Adsorbed layer on the centred rectangular lattice, with V₁, V₂, V₃, V₄ and V₅

The infinite centred rectangular lattice consists of the integer points (x, y) with x + y even, with metric R² = x² + 2y². Each site has an occupation n = 0 or 1, and H = Σ V nᵢnⱼ, counting each pair once, with couplings labelled by symmetry class. The particles model adatoms on the long-bridge sites of a bcc(110) face, ignoring any lower symmetry of the substrate.

class | R² | example | pairs per site
1 | 3 | (0,0) to (1,1) | 2
2 | 4 | (0,0) to (2,0) | 1
3 | 8 | (0,0) to (0,2) | 1
4 | 11 | (0,0) to (3,1) | 2
5 | 12 | (0,0) to (2,2) | 2

Bound the least energy per site E₀ at each coverage θ from 0 to 1/2, for (V₁, V₂, V₃, V₄, V₅) = (4, 3, −2, 1, 1), (10, 1, 4, −2, 2), (3, 1, 2, 2, 1), (12, 3, −3, 11, 7), (12, 9, −4, 3, −3), (10, 8, 1, 1, 2), (5, 2, 1, 1, 1), (12, 2, 9, −5, 7) and (12, 8, 5, 2, 6).

With spatial averages θ = ⟨n⟩ and P = ⟨nᵢnⱼ⟩, the energy per site is E = 2V₁P₁ + V₂P₂ + V₃P₃ + 2V₄P₄ + 2V₅P₅. An inequality that holds in every state of a small cluster can be averaged over all the cluster's symmetry images. That makes it a linear constraint on these moments in any configuration, periodic or not. Below, a, b, c, … are the values on a cluster's sites, in order, and brackets give the classes of their pairs. Coexisting domains of two structures attain the chord between their points (θ, E). Kanamori's method proves a chord to be E₀ by writing E minus the chord as a sum of nonnegative terms.

For (4, 3, −2, 1, 1), E = 8P₁ + 3P₂ − 2P₃ + 2P₄ + 2P₅. A search of periodic cells suggests these structures, with moments (θ, P₁, P₂, P₃, P₄, P₅):
I: the empty lattice; (0, 0, 0, 0, 0, 0); E = 0
II: particles only where x ≡ 0 mod 4 (4-site cell); (1/4, 0, 0, 1/4, 0, 0); E = −1/2
III: particles only where x ≡ 0 mod 3 (3-site cell); (1/3, 0, 0, 1/3, 1/3, 0); E = 0
IV: particles only where x ≡ 0 mod 2 (2-site cell); (1/2, 0, 1/2, 1/2, 0, 1/2); E = 3/2

On the pair a (0,0), b (0,2) [in class 3], L₁ = ⟨b(1−a)⟩ = θ − P₃ ≥ 0.
Chord I–II is exact, as E + 2θ = 2L₁ + 8P₁ + 3P₂ + 2P₄ + 2P₅ ≥ 0.
On the 4-site cluster a (−1,−1), b (0,0), c (2,0), d (1,1) [ab, bd, cd in class 1; bc in 2; ac in 4; ad in 5], the integer N = a+b+c+d has ⟨N⟩ = 4θ and ⟨N²⟩ = 4θ + 6P₁ + 2P₂ + 2P₄ + 2P₅, so (N−1)(N−2) ≥ 0 gives L₂ = 1 − 4θ + 3P₁ + P₂ + P₄ + P₅ ≥ 0.
Chord II–III is exact, as E − (6θ − 2) = 2L₁ + 2L₂ + 2P₁ + P₂ ≥ 0.
On (0,0), (2,0), (0,2) [ab in 2; ac in 3; bc in 5], (a+b−c)(a+b−c−1) ≥ 0 gives L₃ = θ + P₂ − P₃ − P₅ ≥ 0.
On (0,0), (1,1), (2,2) [ab, bc in 1; ac in 5], (a+b+c−1)(a+b+c−2) ≥ 0 gives L₄ = 1 − 3θ + 2P₁ + P₅ ≥ 0.
Chord III–IV is exact, as E − (9θ − 3) = L₁ + 2L₂ + L₃ + L₄ ≥ 0.

So at chemical potential μ the ground state has θ = 1/4 for −2 < μ < 6 and θ = 1/3 for 6 < μ < 9. A linear program at fixed θ also bounds E₀, starting from the range that the one-site moment leaves each term alone (Fréchet's inequalities). The table gives its bound at the θ of II, III and IV as larger clusters are admitted, and the worst gap there, relative to the 7/4 by which IV beats a random arrangement with the same θ, which has E = 13/4.

θ | 1/4 | 1/3 | 1/2 | gap
each term alone (Fréchet) | −1/2 | −2/3 | −1 | 143%
plus L on ≤ 3 sites | −1/2 | −2/3 | 1 | 38%
plus L on ≤ 4 sites | −1/2 | 0 | 3/2 | 0

For (10, 1, 4, −2, 2), E = 20P₁ + P₂ + 4P₃ − 4P₄ + 4P₅. The candidates are:
I: θ = 0, E = 0
V: particles only where 2x + y ≡ 0 mod 5 (5-site cell); (1/5, 0, 0, 0, 1/10, 0); E = −2/5
III: θ = 1/3, E = 0
VI: particles only where 3x − y ≡ 0, 2 mod 8 (4-site cell); (1/2, 1/8, 1/4, 1/4, 3/8, 1/4); E = 13/4

On (0,0), (3,1), (0,2) [ac in 3; ab, bc in 4], (a−b+c)(a−b+c−1) ≥ 0 gives L₅ = θ + P₃ − 2P₄ ≥ 0.
Chord I–V is exact, as E + 2θ = 2L₅ + 20P₁ + P₂ + 2P₃ + 4P₅ ≥ 0.
On a (0,0), b (1,1), c (3,1), d (0,2) [ab, bd in 1; bc in 2; ad in 3; ac, cd in 4], N = a+b−c+d has ⟨N⟩ = 2θ and ⟨N²⟩ = 4θ + 4P₁ − 2P₂ + 2P₃ − 4P₄, so N(N−1) ≥ 0 gives L₆ = θ + 2P₁ − P₂ + P₃ − 2P₄ ≥ 0.
On a (0,0), b (2,0), c (1,1), d (0,2), e (2,2) [ac, bc, cd, ce in 1; ab, de in 2; ad, be in 3; ae, bd in 5], N = a+b+c+d+e has ⟨N⟩ = 5θ and ⟨N²⟩ = 5θ + 8P₁ + 4P₂ + 4P₃ + 4P₅, so (N−1)(N−2) ≥ 0 gives L₇ = 1 − 5θ + 4P₁ + 2P₂ + 2P₃ + 2P₅ ≥ 0.
Chord V–III is exact, as E − (3θ − 1) = L₅ + L₆ + L₇ + 14P₁ + 2P₅ ≥ 0.
On (1,−1), (0,0), (3,1) [ab in 1; bc in 4; ac in 5], (a+b−c)(a+b−c−1) ≥ 0 gives L₈ = θ + P₁ − P₄ − P₅ ≥ 0.
On the rhombus a (1,−1), b (0,0), c (2,0), d (1,1) [ab, ac, bd, cd in 1; bc in 2; ad in 3], N = a+b+c+d has ⟨N⟩ = 4θ and ⟨N²⟩ = 4θ + 8P₁ + 2P₂ + 2P₃, so (N−1)(N−2) ≥ 0 gives L₉ = 1 − 4θ + 4P₁ + P₂ + P₃ ≥ 0.
Chord III–VI is exact, as E − ((39/2)θ − 13/2) = (13/3)L₄ + (2/3)L₅ + (7/6)L₆ + (1/3)L₈ + (13/6)L₉ ≥ 0.
So θ = 1/5 for −2 < μ < 3 and θ = 1/3 for 3 < μ < 39/2. At θ = 1/2 the linear program's bound, with Fréchet's inequalities always kept, drops from 13/4 to 13/6 without L₄, 49/16 without L₅, 29/10 without L₆, 16/5 without L₈ and 9/4 without L₉. No other single L matters there.

For (3, 1, 2, 2, 1), E = 6P₁ + P₂ + 2P₃ + 4P₄ + 2P₅. The candidates are:
I: θ = 0, E = 0
VII: particles only where 3x − y ≡ 0 mod 12 (6-site cell); (1/6, 0, 0, 0, 0, 0); E = 0
VIII: particles only where y ≡ 0 mod 3 (3-site cell); (1/3, 0, 1/3, 0, 0, 0); E = 1/3
IV: θ = 1/2, E = 5/2

Chord I–VII is exact, as E = 6P₁ + P₂ + 2P₃ + 4P₄ + 2P₅ ≥ 0.
On a (0,0), b (2,0), c (−1,1), d (1,1), e (0,2), f (2,2) [ac, ad, bd, ce, de, df in 1; ab, cd, ef in 2; ae, bf in 3; bc, cf in 4; af, be in 5], N = a+b+c+d+e+f has ⟨N⟩ = 6θ and ⟨N²⟩ = 6θ + 12P₁ + 6P₂ + 4P₃ + 4P₄ + 4P₅, so (N−1)(N−2) ≥ 0 gives L₁₀ = 1 − 6θ + 6P₁ + 3P₂ + 2P₃ + 2P₄ + 2P₅ ≥ 0.
Chord VII–VIII is exact, as E − (2θ − 1/3) = (1/3)L₁₀ + 4P₁ + (4/3)P₃ + (10/3)P₄ + (4/3)P₅ ≥ 0.
On the sites of L₅, (a+b+c−1)(a+b+c−2) ≥ 0 gives L₁₁ = 1 − 3θ + P₃ + 2P₄ ≥ 0.
Chord VIII–IV is exact, as E − (13θ − 4) = (2/3)L₂ + (4/3)L₄ + (1/3)L₉ + (5/3)L₁₁ ≥ 0.
So θ = 1/6 for 0 < μ < 2 and θ = 1/3 for 2 < μ < 13.

For (12, 3, −3, 11, 7), E = 24P₁ + 3P₂ − 3P₃ + 22P₄ + 14P₅. The candidates are:
I: θ = 0, E = 0
II: θ = 1/4, E = −3/4
VIII: θ = 1/3, E = 1
IV: θ = 1/2, E = 7

Chord I–II is exact, as E + 3θ = 3L₁ + 24P₁ + 3P₂ + 22P₄ + 14P₅ ≥ 0.
On the sites of L₃, (b+c−a)(b+c−a−1) ≥ 0 gives L₁₂ = θ − P₂ − P₃ + P₅ ≥ 0.
Chord II–VIII is exact, as E − (21θ − 6) = 6L₂ + 3L₁₂ + 6P₁ + 16P₄ + 5P₅ ≥ 0.
On the sites of L₈, (a+b+c−1)(a+b+c−2) ≥ 0 gives L₁₃ = 1 − 3θ + P₁ + P₄ + P₅ ≥ 0.
Chord VIII–IV is exact, as E − (36θ − 11) = 6L₂ + L₄ + 3L₁₂ + 4L₁₃ + 12P₄ ≥ 0.
So θ = 1/4 for −3 < μ < 21 and θ = 1/3 for 21 < μ < 36. At θ = 1/2 the linear program's bound drops from 7 to 13/2 without L₁₃. No other single L matters there.

For (12, 9, −4, 3, −3), E = 24P₁ + 9P₂ − 4P₃ + 6P₄ − 6P₅. The candidates are:
I: θ = 0, E = 0
IX: particles only at (0,0), with periods (2,2), (2,−2) (4-site cell); (1/4, 0, 0, 0, 0, 1/4); E = −3/2
IV: θ = 1/2, E = −1/2

Chord I–IX is exact, as E + 6θ = 6L₃ + 24P₁ + 3P₂ + 2P₃ + 6P₄ ≥ 0.
On the parallelogram a (0,0), b (2,0), c (−1,1), d (1,1) [ac, ad, bd in 1; ab, cd in 2; bc in 4], N = a+b+c+d has ⟨N⟩ = 4θ and ⟨N²⟩ = 4θ + 6P₁ + 4P₂ + 2P₄, so (N−1)(N−2) ≥ 0 gives L₁₄ = 1 − 4θ + 3P₁ + 2P₂ + P₄ ≥ 0.
Chord IX–IV is exact, as E − (4θ − 5/2) = 4L₃ + 2L₈ + (5/2)L₁₄ + (29/2)P₁ + (11/2)P₄ ≥ 0.
So θ = 1/4 for −6 < μ < 4.

For (10, 8, 1, 1, 2), E = 20P₁ + 8P₂ + P₃ + 2P₄ + 4P₅. The candidates are:
I: θ = 0, E = 0
VII: θ = 1/6, E = 0
II: θ = 1/4, E = 1/4
III: θ = 1/3, E = 1
X: particles only where x ≡ 0, 1 mod 4 (4-site cell); (1/2, 1/4, 0, 1/2, 1/4, 0); E = 6

Chord I–VII is exact, as E = 20P₁ + 8P₂ + P₃ + 2P₄ + 4P₅ ≥ 0.
Chord VII–II is exact, as E − (3θ − 1/2) = (1/2)L₁₀ + 17P₁ + (13/2)P₂ + P₄ + 3P₅ ≥ 0.
On a (0,0), b (2,0), c (−1,1), d (1,1), e (0,2) [ac, ad, bd, ce, de in 1; ab, cd in 2; ae in 3; bc in 4; be in 5], N = a+b+c+d+e has ⟨N⟩ = 5θ and ⟨N²⟩ = 5θ + 10P₁ + 4P₂ + 2P₃ + 2P₄ + 2P₅, so (N−1)(N−2) ≥ 0 gives L₁₅ = 1 − 5θ + 5P₁ + 2P₂ + P₃ + P₄ + P₅ ≥ 0.
Chord II–III is exact, as E − (9θ − 2) = L₂ + L₁₅ + 12P₁ + 5P₂ + 2P₅ ≥ 0.
On (0,0), (2,0), (1,1) [ac, bc in 1; ab in 2], (a+b+c−1)(a+b+c−2) ≥ 0 gives L₁₆ = 1 − 3θ + 2P₁ + P₂ ≥ 0.
On a (−2,0), b (0,0), c (2,0), d (−1,1), e (1,1), f (0,2), add these lines, whose means follow the arrows:
  −3(a + c) − 4(b + d + e + f) → −22θ
  3(ad + ce) + 2(bd + be + df + ef) → 14P₁
  2(ab + bc + de) → 6P₂
  2bf → 2P₃
  ae + cd → 2P₄
  2(af + cf) → 4P₅
Over 2⁶ states the least sum is −6, so L₁₇ = 3 − 11θ + 7P₁ + 3P₂ + P₃ + P₄ + 2P₅ ≥ 0.
Chord III–X is exact, as E − (30θ − 9) = L₂ + L₄ + 4L₁₆ + L₁₇ ≥ 0.
So θ = 1/6 for 0 < μ < 3, θ = 1/4 for 3 < μ < 9 and θ = 1/3 for 9 < μ < 30.

For (5, 2, 1, 1, 1), E = 10P₁ + 2P₂ + P₃ + 2P₄ + 2P₅. The candidates are:
I: θ = 0, E = 0
VII: θ = 1/6, E = 0
II: θ = 1/4, E = 1/4
VIII: θ = 1/3, E = 2/3
IV: θ = 1/2, E = 5/2

Chord I–VII is exact, as E = 10P₁ + 2P₂ + P₃ + 2P₄ + 2P₅ ≥ 0.
Chord VII–II is exact, as E − (3θ − 1/2) = (1/2)L₁₀ + 7P₁ + (1/2)P₂ + P₄ + P₅ ≥ 0.
Chord II–VIII is exact, as E − (5θ − 1) = (1/3)L₂ + (2/3)L₁₀ + (1/3)L₁₂ + 5P₁ + (1/3)P₄ ≥ 0.
Chord VIII–IV is exact, as E − (11θ − 3) = L₂ + L₄ + L₉ + P₁ + P₄ ≥ 0.
So θ = 1/6 for 0 < μ < 3, θ = 1/4 for 3 < μ < 5 and θ = 1/3 for 5 < μ < 11.

For (12, 2, 9, −5, 7), E = 24P₁ + 2P₂ + 9P₃ − 10P₄ + 14P₅. The candidates are:
I: θ = 0, E = 0
V: θ = 1/5, E = −1
III: θ = 1/3, E = −1/3
XI: particles only where y ≡ 0, 1 mod 4 (4-site cell); (1/2, 1/4, 1/2, 0, 1/4, 0); E = 9/2

Chord I–V is exact, as E + 5θ = 5L₅ + 24P₁ + 2P₂ + 4P₃ + 14P₅ ≥ 0.
Chord V–III is exact, as E − (5θ − 2) = 3L₅ + 2L₆ + 2L₇ + 12P₁ + 10P₅ ≥ 0.
On a (1,−1), b (0,0), c (2,0), d (−1,1), e (1,1), f (0,2), g (2,2), add:
  −2(a + b + c + e + f) → −10θ
  ab + ac + be + ce + ef + eg → 6P₁
  bc + fg → 2P₂
  ae + bf + cg → 3P₃
  −2dg → −2P₄
  2ad + bg + cf → 4P₅
  af − ag → 0, in a further class 7, with R² = 19
Over 2⁷ states the least sum is −3, so L₁₈ = 3 − 10θ + 6P₁ + 2P₂ + 3P₃ − 2P₄ + 4P₅ ≥ 0.
Chord III–XI is exact, as E − (29θ − 10) = 4L₄ + L₅ + 2L₆ + 2L₁₈ + 2P₅ ≥ 0.
So θ = 1/5 for −5 < μ < 5 and θ = 1/3 for 5 < μ < 29. At θ = 1/2 the linear program's bound drops from 9/2 to 46/11 without L₄, 71/16 without L₅ and 4 without L₁₈. No other single L matters there.

For (12, 8, 5, 2, 6), E = 24P₁ + 8P₂ + 5P₃ + 4P₄ + 12P₅. The candidates are:
I: θ = 0, E = 0
VII: θ = 1/6, E = 0
V: θ = 1/5, E = 2/5
VIII: θ = 1/3, E = 8/3
X: θ = 1/2, E = 19/2

Chord I–VII is exact, as E = 24P₁ + 8P₂ + 5P₃ + 4P₄ + 12P₅ ≥ 0.
Chord VII–V is exact, as E − (12θ − 2) = 2L₁₀ + 12P₁ + 2P₂ + P₃ + 8P₅ ≥ 0.
On the sites of L₁₈, add:
  −a − 2(b + c + d + e + f) → −11θ
  2(ab + ac + bd + be + ce + df + ef) + eg → 15P₁
  2(bc + de) + fg → 5P₂
  2bf + ae → 3P₃
  2cd → 2P₄
  2(ad + cf) → 4P₅
  af − ag → 0, in class 7
Over 2⁷ states the least sum is −2, so L₁₉ = 2 − 11θ + 15P₁ + 5P₂ + 3P₃ + 2P₄ + 4P₅ ≥ 0.
Chord V–VIII is exact, as E − (17θ − 3) = L₁₀ + L₁₉ + 3P₁ + 6P₅ ≥ 0.
On a cluster of 17 sites, optimized weights (not listed), checked on all 2¹⁷ states, give L₂₀ = 21 − 79θ + 46P₁ + 16P₂ + 10P₃ + 8P₄ + 18P₅ ≥ 0.
Chord VIII–X is exact, as E − (41θ − 11) = (1/2)L₄ + (1/2)L₂₀ + (5/2)P₅ ≥ 0.
So θ = 1/6 for 0 < μ < 12, θ = 1/5 for 12 < μ < 17 and θ = 1/3 for 17 < μ < 41. At θ = 1/2 the linear program's bound drops from 19/2 to 407/43 without L₄ and 9 without L₂₀. No other single L matters there.

The searches whose results were kept took 3 s.